Three different atoms in a one-dimensional trap

Atoms A, B and C of masses 1, 1 and 4 move on a continuous line, each in a harmonic trap with ħ = ω = 1. Pairs repel by gδ(x − x′), with g(AB) = 0.5, g(AC) = 1 and g(BC) = 5. E is the third level of odd parity of the internal motion, without the centre of mass's ½.

Bounds are rounded outwards (lower ones down, upper ones up). Gaps come from the printed numbers.

In mass-scaled coordinates this is a plane oscillator, where a pair of reduced mass μ makes a δ line of strength γ = g√μ: 0.5√(1/2) = 0.35355 for AB, 1√(4/5) = 0.89443 for AC and 5√(4/5) = 4.4721 for BC. Each ordering fills a wedge of angle φ, with cos²φ = (1/2) × (4/5)/1² = 2/5 (50.768°) for BAC, cos²φ = (1/2) × (4/5)/1² = 2/5 (50.768°) for ABC and cos²φ = (4/5) × (4/5)/4² = 1/25 (78.463°) for ACB. Free levels are 2, 2, 4, 4, 4, 4, 6, 6, …, and hard cores on all three pairs give 1 + 180°/50.768° in ABC, so 4 ≤ E ≤ 4.546.

Weinstein weakens each line by letting it act on only n Hermite modes. With G their free resolvent, each negative eigenvalue of 1/γ + G(ε) is a level lifted above ε. One mode for each line lifts this level by less than 0.01.

Rayleigh–Ritz with polynomials in each wedge's polar coordinates gives upper bounds. Gaps are relative to the shift from 4, about 0.168.
n | trial functions | lower | upper | gap | time
1 | hard cores | 4.00 | 4.55 | 327% | 0.11 s
2 | 18 | 4.16 | 4.34 | 107% | 0.11 s
4 | 60 | 4.16846 | 4.16857 | 0.065% | 0.12 s
8 | 126 | 4.16847199 | 4.16847277 | 0.00046% | 0.20 s
So 4.16847199 ≤ E ≤ 4.16847277. Eight modes give 4.152 without AB (whose trial ⟨V⟩ is 0.012), 4.023 without AC (whose trial ⟨V⟩ is 0.106) and 4.019 without BC (whose trial ⟨V⟩ is 0.019).

The same methods enclose the other low levels of this symmetry.
level | free | bounds (lower at n = 8) | all cores hard
lowest | 2 | [2.475685, 2.475691] | 1 + 180°/78.463° ≈ 3.294 in ACB
second | 2 | [2.913578, 2.913597] | 1 + 180°/50.768° ≈ 4.546 in BAC
fourth | 4 | [4.423827, 4.423841] | 3 + 180°/78.463° ≈ 5.294 in ACB
fifth | 4 | [4.841691, 4.841744] | 1 + 360°/78.463° ≈ 5.588 in ACB
sixth | 4 | [4.902889, 4.902903] | 3 + 180°/50.768° ≈ 6.546 in BAC

Scaling all couplings:
g(AB), g(AC), g(BC) | lower at n = 16 | upper
0.05, 0.1, 0.5 | 4.0194782 | 4.0194783
0.25, 0.5, 2.5 | 4.0921144 | 4.0921146
1, 2, 10 | 4.2753082 | 4.2753085
5, 10, 50 | 4.4730470 | 4.4730475